Bounds from closed walks for the Hubbard model on the NbO net at n = 1

Spin-½ electrons move on an infinite three-dimensional lattice with sites A, B and C in each cell. Each cell's bonds, with the far end's cell offset in brackets, are B–A(1,0,0), C–A(1,0,0), A–B(0,1,0), C–B(0,1,0), A–C(0,0,1), B–C(0,0,1). Each site has four bonds.

  H = −Σ_bonds t T_ij + Σ_sites U d_i,

with T_ij = Σ_σ (c†_iσ c_jσ + h.c.), n_i = n_i↑ + n_i↓ and d_i = n_i↑ n_i↓. Here t = 1 and U = 10. There is n = 1 electron per site, and e is the ground-state energy per site. What do closed walks prove about e and ⟨d⟩?

Bounds are rounded outwards (lower ones down, upper ones up). Gaps come from the printed bounds.

The Langer–Mattis bound. The lattice is bipartite, so averaging over particle–hole conjugation makes every ⟨n_iσ⟩ = ½. Then b_iσ = (2n_i,−σ − 1)c_iσ has {b, b†} = 1 and ⟨{c, b†}⟩ = 0, so c and b obey Pauli's principle as two orbitals would. Since d = (c†b + b†c)/4 + n_σ/2, H is quadratic in them apart from U/4 per site, and a level ε of the hopping matrix gives the block [[ε, 1.25], [1.25, 0]] for each spin. Filling the negative levels gives
  e ≥ 2.5 − avg √(ε² + 6.25),
where avg is the mean over that matrix's spectrum. The Fermi sea in a staggered magnetic field ±Δ has ⟨d_i⟩ = ¼ − m_i², m_i being its staggered shift of ⟨n_i↑⟩. With |U|m² ≥ 2Δm − Δ²/|U|,
  e ≤ 2.5 + Δ²/10 − avg √(ε² + Δ²).

At wave vector k the levels solve ε³ − (6 + 2 cos(k₁ + k₂) + 2 cos(k₁ + k₃) + 2 cos(k₂ + k₃))ε + 4 cos k₁ + 4 cos k₂ + 4 cos k₃ + 4 cos(k₁ + k₂ + k₃) = 0. Let w count the walks of j steps to each site. Then Σw², averaged over the start, is M_2j = avg ε^2j.
  From A (and likewise B and C), by j:
    1: 1 on B(−1,0,0), C(−1,0,0), C(0,0,1), B(0,1,0). Σw² = 4.
    2: 4 on A; 1 on A(−1,−1,0), C(−1,−1,0), A(−1,0,−1), B(−1,0,−1), C(−1,0,1), B(−1,1,0), B, C, B(0,1,1), C(0,1,1), A(1,0,1), A(1,1,0). Σw² = 28.
    3: 7 on 4 sites; 2 on 8 sites; 1 on 20 sites. Σw² = 248.
    4: 28 on A; 12 on 8 sites; 10 on 4 sites; 4 on A(0,−1,−1), A(0,1,1); 3 on 16 sites; 2 on 4 sites; 1 on 28 sites. Σw² = 2556.
    5: 62 on 4 sites; 30 on 8 sites; 18 on 16 sites; 13 on 4 sites; 4 on 32 sites; 2 on 24 sites; 1 on 20 sites. Σw² = 29064.
    6: 248 on A; 140 on 8 sites; 111 on 4 sites; 72 on A(0,−1,−1), A(0,1,1); 56 on 16 sites; 40 on 4 sites; 28 on 8 sites; 23 on 16 sites; 16 on 4 sites; 8 on 8 sites; 6 on 32 sites; 5 on 16 sites; 4 on A(0,−2,−2), A(0,2,2); 3 on 8 sites; 2 on 16 sites; 1 on 28 sites. Σw² = 352552.
So M_2 = 4, M_4 = 28, M_6 = 248, M_8 = 2556, M_10 = 29064 and M_12 = 352552.

In x = ε², the square root has negative even derivatives and positive odd ones. So Gauss's quadrature overestimates its mean, and Radau's, with an extra node at x = 0, underestimates it.
  One Gauss node, at M_2: e ≥ 2.5 − √(4 + 6.25) ≥ −0.7016.
  One Radau node, at M_4/M_2 = 7 with weight M_2²/M_4 = 4/7, and Δ = 4.6: 2.5 + 2.116 − (3/7) × 4.6 − (4/7)√(7 + 21.16) gives e ≤ −0.3877.
More nodes are zeros of the orthogonal polynomials P_(j+1) = εP_j − a_j P_(j−1), with a_j = 4, 3, 13/3, 173/39, 7383/2249, ≈4.5949. Numbers marked ≈ are rounded from exact fractions, which the later steps use. Each sum is of weight × square root, and its bound is certified from unrounded values.
  Gauss, to M_6: 3x² − 34x + 52 = 0 at 1.822479 and 9.510854; 0.716777 × 2.841211 + 0.283223 × 3.969994 ≈ 3.160908, so e ≥ −0.6610.
  Radau, to M_8, Δ = 4.6: 13x² − 205x + 629 = 0 at 4.17213 and 11.59710; 0.27504 × 4.60000 + 0.59360 × 5.03310 + 0.13136 × 5.72338 ≈ 5.00466, so e ≤ −0.3886.
  Gauss, to M_10: 173x³ − 3296x² + 14807x − 9844 = 0 at 0.80195, 5.61614 and 12.63393; 0.45564 × 2.65555 + 0.46209 × 3.44473 + 0.08227 × 4.34556 ≈ 3.15926, so e ≥ −0.6593.
  Radau, to M_12, Δ = 4.6: 2461x³ − 58195x² + 388954x − 687167 = 0 at 2.80265, 7.42335 and 13.42089; 0.21899 × 4.60000 + 0.45723 × 4.89517 + 0.27125 × 5.34634 + 0.05253 × 5.88055 ≈ 5.00467, so e ≤ −0.3886.
Walks of 16, 24 or 32 steps give −0.6592 ≤ e ≤ −0.3886, in 0.1 s. By Radau's rule the lower formula is at most −0.6591.

Anderson's bound instead spreads one cell of H − μN over equivalent terms of an operator h on the sites A000 B000 A001 C001 B011 A101, numbered from 1, and takes its lowest level over all particle numbers. Sites are named by position, so B100 is site B of cell (1,0,0). The best weights, at μ = 5, round to
  h = −4.23(T_14 + T_24 + T_46)/3 − 0.14 T_35 − 1.63 T_45 + 2.35(d_1 + d_2 + d_6)/3 − 0.06 d_3 + 24.96 d_4 + 2.75 d_5 − 1.17(n_1 + n_2 + n_6)/3 + 0.03 n_3 − 12.48 n_4 − 1.38 n_5.
With 0, 1, 2, … electrons the lowest levels are about 0.00, −13.17, −15.62, −16.37, −16.69, −16.996, −16.997, −16.996, −16.68, −16.36, −15.61, −13.17, 0.00. The proved minimum gives e ≥ [−16.9974 + 5 × 3]/3 = −0.6658.
Below, U varies, and the best bounds' gap is relative to |upper bound|.
U | Langer–Mattis | cluster | upper bound | gap
2.5 | −1.2893 | −1.4704 | −1.1396 | 13%
5 | −0.9964 | −1.1083 | −0.7204 | 38%
10 | −0.6592 | −0.6658 | −0.3886 | 70%
20 | −0.3760 | −0.3149 | −0.1985 | 59%
40 | −0.1967 | −0.1427 | −0.0998 | 43%
The cluster is better at U = 20 and 40. At large U the two formulas tend to −8/|U| and −4/|U|.

Thus, at U = 10, −0.6592 ≤ e ≤ −0.3886. The lower bound comes from walks of 32 steps, by a separate certificate that is not shown. Since e is concave in U with slope ⟨d⟩, the chord to U = 40 gives ⟨d⟩ ≥ (−0.1427 + 0.3886)/30 ≥ 0.008, and that to U = 2.5 gives ⟨d⟩ ≤ (−0.3886 + 1.2893)/7.5 ≤ 0.121. Uncertified, the lower formula's slope is 0.047.